Two equal rooms joined by two doors

The hard box 0 < x < 8, 0 < y < 6 has a thin hard wall at x = 4, open for 0 < y < 1 and 2 < y < 3. Bound the lowest levels of the continuum −∇².

Bounds, including those on the lowest level's shift, are rounded outwards (lower ones down, upper ones up). Gaps and the shift come from the printed numbers.

Without the wall, the first levels are 25π²/576 = 0.4284 and 13π²/144 = 0.891006. With the doors shut, the first is 13π²/144 = 0.891006. At energy E, the mode sin qy with q = mπ/6 has κ = √(q² − E), and with unit value at the wall and zero at both ends, its slope drops there by D = 2κ coth 4κ.

Weinstein's method lowers the levels by relaxing ψ = 0 on the wall to the single condition ∫gψ dy = 0. Take g = 4 on (1, 1.25), 4 on (1.25, 1.75), 9 on (1.75, 2), 12 on (3, 3.25) and 3 on (3.25, 6), so that G = ∫g sin qy dy = [4 cos(q) + 5 cos(7q/4) − 9 cos(2q) + 12 cos(3q) − 9 cos(13q/4) − 3 cos(6q)]/q. At E = 0.828:

m | κ | D | G | G²/D ≤
1 | 0.74421i | −8.952 | 11.808 | −15.57
2 | 0.5183 | 1.070 | −1.051 | 1.04
3 | 1.2804 | 2.561 | 2.506 | 2.46
4 | 1.8864 | 3.773 | −0.298 | 0.03
5 | 2.455 | 4.910 | −0.053 | 0.01
6 | 3.007 | 6.014 | −5.7616 | 5.52
7 | 3.5504 | 7.101 | −1.950 | 0.54
8 | 4.089 | 8.178 | 2.268 | 0.63
9 | 4.6237 | 9.247 | 3.905 | 1.65
10 | 5.156 | 10.31 | −2.101 | 0.43

The later terms add at most 3.00, for a total of at most −0.26. A negative total means that the constraint removes the one level below E, so λ₁ ≥ 0.828. From above, let ψ solve −∇²ψ = Eψ in each room. Across the doors it is piecewise linear, with 0 at the ends and 1 at 0.5 and 6 at 2.5. Its transform is F = [4 sin(q/2) − 2 sin(q) − 12 sin(2q) + 24 sin(5q/2) − 12 sin(3q)]/q². At E = 0.861:

m | κ | D | F | F²D ≤
1 | 0.7660576i | −19.76 | 3.010 | −179.0
2 | 0.4854 | 1.012 | 1.710 | 3.0
3 | 1.2674 | 2.535 | −1.679 | 7.2
4 | 1.8776 | 3.755 | −1.974 | 14.7
5 | 2.448 | 4.896 | 1.090 | 5.9
6 | 3.0014 | 6.003 | 2.837 | 48.4
7 | 3.546 | 7.092 | 0.944 | 6.4
8 | 4.0847 | 8.169 | −1.481 | 18.0
9 | 4.620 | 9.240 | −1.087 | 11.0
10 | 5.153 | 10.31 | 0.953 | 9.4

The later terms add at most 53.0, for a total of at most −2. This has the sign of ∫|∇ψ|² − Eψ², so λ₁ ≤ 0.861. With several functions of each kind the sums become matrices, whose negative eigenvalues count the levels. The first row below starts afresh, with a constant g on each piece of wall and a single hat function in each door, and later rows subdivide these, most finely near the wall's tips. Levels that the first row already fixes to within 0.05% are left out.

functions g, ψ | λ₁ | λ₃ | λ₅ | λ₁'s gap/shift | time
2, 2 | 0.789 to 0.861 | 1.656 to 1.699 | 2.17 to 2.61 | 167% | 0.1 s
8, 5 | 0.841 to 0.854 | 1.682 to 1.694 | 2.515 to 2.570 | 30% | 0.2 s
16, 12 | 0.8462 to 0.8492 | 1.688 to 1.691 | 2.536 to 2.550 | 7.0% | 0.2 s
34, 29 | 0.84763 to 0.84787 | 1.689 to 1.690 | 2.542 to 2.544 | 0.56% | 0.4 s

The shift of λ₁ from the shut room is 0.04313 to 0.04338, and the table divides by the first. This shift is also the splitting from the lowest odd state, since that ignores the doors.